A correlation in the Ising model with couplings of both signs in a field on the square–hexagon–dodecagon lattice with two types of bond

The infinite square–hexagon–dodecagon lattice has sites A to L in each cell (x,y). With a bare letter meaning cell 0, the bonds of type 1 are the translates of A–B, A–L(0,−1), B–K(1,−1), C–D, C–E, D–F, E–H, F–I, G–J(−1,0), G–K, H–I and J–L; those of type 2 are the translates of A–C, B–D, E–G, F–J, H–K and I–L. Each site has a spin + or −, and δᵢⱼ is 1 for equal spins and 0 otherwise, while uᵢ is 1 for + and 0 for −. The Boltzmann weight has a factor (5/3)^δᵢⱼ for each bond of type 1, (1/2)^δᵢⱼ for each bond of type 2 and 2^uᵢ for each site. Up to a shift of the energy's zero, that is H = −ΣJσᵢσⱼ − hΣσᵢ with βJ₁ = 0.255, βJ₂ = −0.347 and βh = 0.347. Bound ⟨δᵢⱼ⟩ on sites D and F, averaged over the lattice's symmetries, in any periodic Gibbs state.

Bounds are rounded outwards (lower ones down, upper ones up), and the gaps between them come from the printed numbers.

Averaging over lattice symmetries keeps a state Gibbs. In a Gibbs state any finite set of free sites has Boltzmann probabilities given its boundary (the Dobrushin–Lanford–Ruelle equations), but the boundary's distribution is unknown. So any quantity's average lies between its least and greatest conditional mean, and terms that average to zero by symmetry may be added to it first. The tables give these conditional means, with one boundary state for each distinct row of means, and in each ⟨X⟩ is the wanted average.

Let site 0 = A be free, with the boundary 1 = B, 2 = L(0,−1), 3 = C. Take X = δ₀₂, Y = u₀, V = (u₁ + u₂ + u₃)/3 and W = u₃. By symmetry ⟨Y⟩ = ⟨V⟩ and ⟨Y⟩ = ⟨W⟩.
boundary | odds +:− | X | Y | V | W | X + (15/11)(Y − V) − (13/30)(Y − W) | X − (2/11)(Y − V) − (1/13)(Y − W)
+++ | 25:9 | 25/34 | 25/34 | 1 | 1 | 1829/3740 | 0.804
++− | 100:9 | 100/109 | 100/109 | 2/3 | 0 | 0.862 | 0.801
+−+ | 1:1 | 1/2 | 1/2 | 2/3 | 1 | 0.4894 | 0.569
+−− | 4:1 | 1/5 | 4/5 | 1/3 | 0 | 0.490 | 0.054
−+− | 4:1 | 4/5 | 4/5 | 1/3 | 0 | 1.090 | 0.654
−−+ | 9:25 | 25/34 | 9/34 | 1/3 | 1 | 0.960 | 5866/7293
−−− | 36:25 | 25/61 | 36/61 | 0 | 0 | 0.959 | 0.257
X + (15/11)(Y − V) − (13/30)(Y − W) is least at +++, so ⟨X⟩ ≥ 1829/3740. X − (2/11)(Y − V) − (1/13)(Y − W) is greatest at −−+, so ⟨X⟩ ≤ 5866/7293.

Let sites 0 = L(0,−1) and 1 = A be free, with the boundary 2 = J(0,−1), 3 = I(0,−1), 4 = B, 5 = C. Take X = δ₀₁, Y = (u₀ + u₁)/2, V = (u₂ + u₃ + u₄ + u₅)/4 and W = (u₂ + u₄)/2. By symmetry ⟨Y⟩ = ⟨V⟩ and ⟨Y⟩ = ⟨W⟩.
boundary | odds ++:+−:−+:−− | X | Y | V | W | X − (6/17)(Y − V) + (7/12)(Y − W) | X − (2/7)(Y − V) + (1/12)(Y − W)
++++ | 25:9:9:9 | 17/26 | 17/26 | 1 | 1 | 0.574 | 0.724
+++− | 100:9:36:9 | 109/154 | 35/44 | 3/4 | 1 | 0.572 | 0.678
++−+ | 25:25:9:25 | 25/42 | 1/2 | 3/4 | 1/2 | 0.683 | 0.667
++−− | 100:25:36:25 | 125/186 | 87/124 | 1/2 | 1/2 | 0.718 | 0.631
+−+− | 400:36:36:9 | 409/481 | 436/481 | 1/2 | 1 | 0.652 | 0.726
+−−+ | 100:100:9:25 | 125/234 | 103/156 | 1/2 | 1/2 | 0.5711 | 0.502
+−−− | 400:100:36:25 | 25/33 | 156/187 | 1/4 | 1/2 | 0.746 | 0.619
−+−+ | 9:9:9:25 | 17/26 | 9/26 | 1/2 | 0 | 0.910 | 529/728
−+−− | 36:9:36:25 | 61/106 | 117/212 | 1/4 | 0 | 0.791 | 0.535
−−−− | 144:36:36:25 | 169/241 | 180/241 | 0 | 0 | 0.873 | 0.550
X − (6/17)(Y − V) + (7/12)(Y − W) is least at +−−+, so ⟨X⟩ ≥ 0.5711. X − (2/7)(Y − V) + (1/12)(Y − W) is greatest at −+−+, so ⟨X⟩ ≤ 529/728.

Let sites 0 = K(1,−1), 1 = A and 2 = B be free, with the boundary 3 = G(1,−1), 4 = H(1,−1), 5 = L(0,−1), 6 = C, 7 = D. Take X = δ₀₂, Y = u₂, V = u₇ and W = u₄. By symmetry ⟨Y⟩ = ⟨V⟩ and ⟨Y⟩ = ⟨W⟩.
boundary | X | Y | V | W | X + (1/19)(Y − V) | X − (8/65)(Y − V) − (1/49)(Y − W)
+++++ | 325/514 | 289/514 | 1 | 1 | 0.609 | 0.695
++++− | 0.697 | 0.837 | 0 | 1 | 0.741 | 0.597
+++−+ | 0.6464 | 0.6222 | 1 | 1 | 0.627 | 0.701
+++−− | 0.704 | 0.868 | 0 | 1 | 0.750 | 0.600
++−++ | 21/34 | 1/2 | 1 | 1 | 0.591 | 0.689
++−+− | 117/170 | 4/5 | 0 | 1 | 0.730 | 0.594
++−−+ | 93/146 | 85/146 | 1 | 1 | 0.615 | 0.697
++−−− | 561/802 | 340/401 | 0 | 1 | 0.744 | 0.598
+−+++ | 0.6464 | 0.6222 | 1 | 0 | 0.627 | 0.680
+−++− | 0.823 | 0.868 | 0 | 0 | 0.869 | 0.698
+−+−+ | 0.687 | 0.679 | 1 | 0 | 0.670 | 0.713
+−+−− | 0.841502 | 0.894165 | 0 | 0 | 0.889 | 0.713203
+−−++ | 117/194 | 109/194 | 1 | 0 | 1069/1843 | 0.646
+−−+− | 417/521 | 436/521 | 0 | 0 | 0.844 | 0.680
+−−−+ | 33/50 | 109/170 | 1 | 0 | 0.641 | 0.691
+−−−− | 0.8294 | 436/497 | 0 | 0 | 0.876 | 0.704
−+++− | 93/170 | 4/5 | 0 | 1 | 0.589 | 0.453
−++−+ | 117/194 | 109/194 | 1 | 1 | 1069/1843 | 0.666
−++−− | 0.5384 | 436/521 | 0 | 1 | 0.582 | 0.439
−+−++ | 325/514 | 225/514 | 1 | 1 | 0.603 | 0.713
−+−+− | 0.557 | 0.757 | 0 | 1 | 0.597 | 0.469
−+−−+ | 0.613 | 0.520 | 1 | 1 | 0.588 | 0.682
−+−−− | 0.544 | 0.813 | 0 | 1 | 0.587 | 0.448
−−+++ | 93/146 | 85/146 | 1 | 0 | 0.615 | 0.677
−−++− | 297/401 | 340/401 | 0 | 0 | 0.785 | 0.619
−−+−− | 267/355 | 436/497 | 0 | 0 | 0.798 | 0.626
−−−++ | 0.613 | 0.520 | 1 | 0 | 0.588 | 0.661
−−−+− | 575/791 | 0.813 | 0 | 0 | 0.770 | 0.610
−−−−+ | 0.6447 | 0.6019 | 1 | 0 | 0.624 | 0.681
−−−−− | 0.745 | 0.858 | 0 | 0 | 0.790 | 0.622
X + (1/19)(Y − V) is least at +−−++ and −++−+, so ⟨X⟩ ≥ 1069/1843. X − (8/65)(Y − V) − (1/49)(Y − W) is greatest at +−+−−, so ⟨X⟩ ≤ 0.7133.

Using every such identity gives a linear program for the boundary states' probabilities. Each row below adds one set of free sites, which replaces any that it contains. Gaps are relative to |⟨δᵢⱼ⟩ − 1/2|, the distance from random states, which is 0.157 at the last row's midpoint.
region added | unknowns | ⟨δᵢⱼ⟩ ≥ | ⟨δᵢⱼ⟩ ≤ | gap | time
each single site | 8 | 0.489 | 0.804 | 201% | 0.01 s
L(0,−1), A | 10 | 0.572 | 0.726 | 98% | <0.01 s
A, B | 20 | 0.614 | 0.713 | 63% | 0.01 s
A, C | 30 | 0.614 | 0.700 | 55% | 0.02 s
A, B, C | 26 | 0.627 | 0.700 | 46% | 0.02 s
K(1,−1), A, B | 48 | 0.632 | 0.678 | 29% | 0.04 s
A, B, C, D | 39 | 0.632 | 0.676 | 28% | 0.02 s
A, B, C, D, E | 32 | 0.648 | 0.665 | 11% | 0.02 s
J(0,−1), L(0,−1), G(1,−1), K(1,−1), A, B | 48 | 0.648 | 0.665 | 11% | 0.04 s
J(0,−1), L(0,−1), G(1,−1), K(1,−1), A, B, C | 96 | 0.649 | 0.664 | 9.6% | 0.2 s

In row 10, the range is [0.625, 0.783] from one region and its own symmetries alone, [0.640, 0.673] with identities between single sites and [0.649, 0.664] with those between pairs. With the weight (5/3)^(δᵢⱼ) changed to w^(δᵢⱼ), row 10 gives [0.571, 0.578] at w = 6/5, [0.597, 0.606] at w = 4/3, [0.739, 0.762] at w = 5/2 and [0.836, 0.861] at w = 4.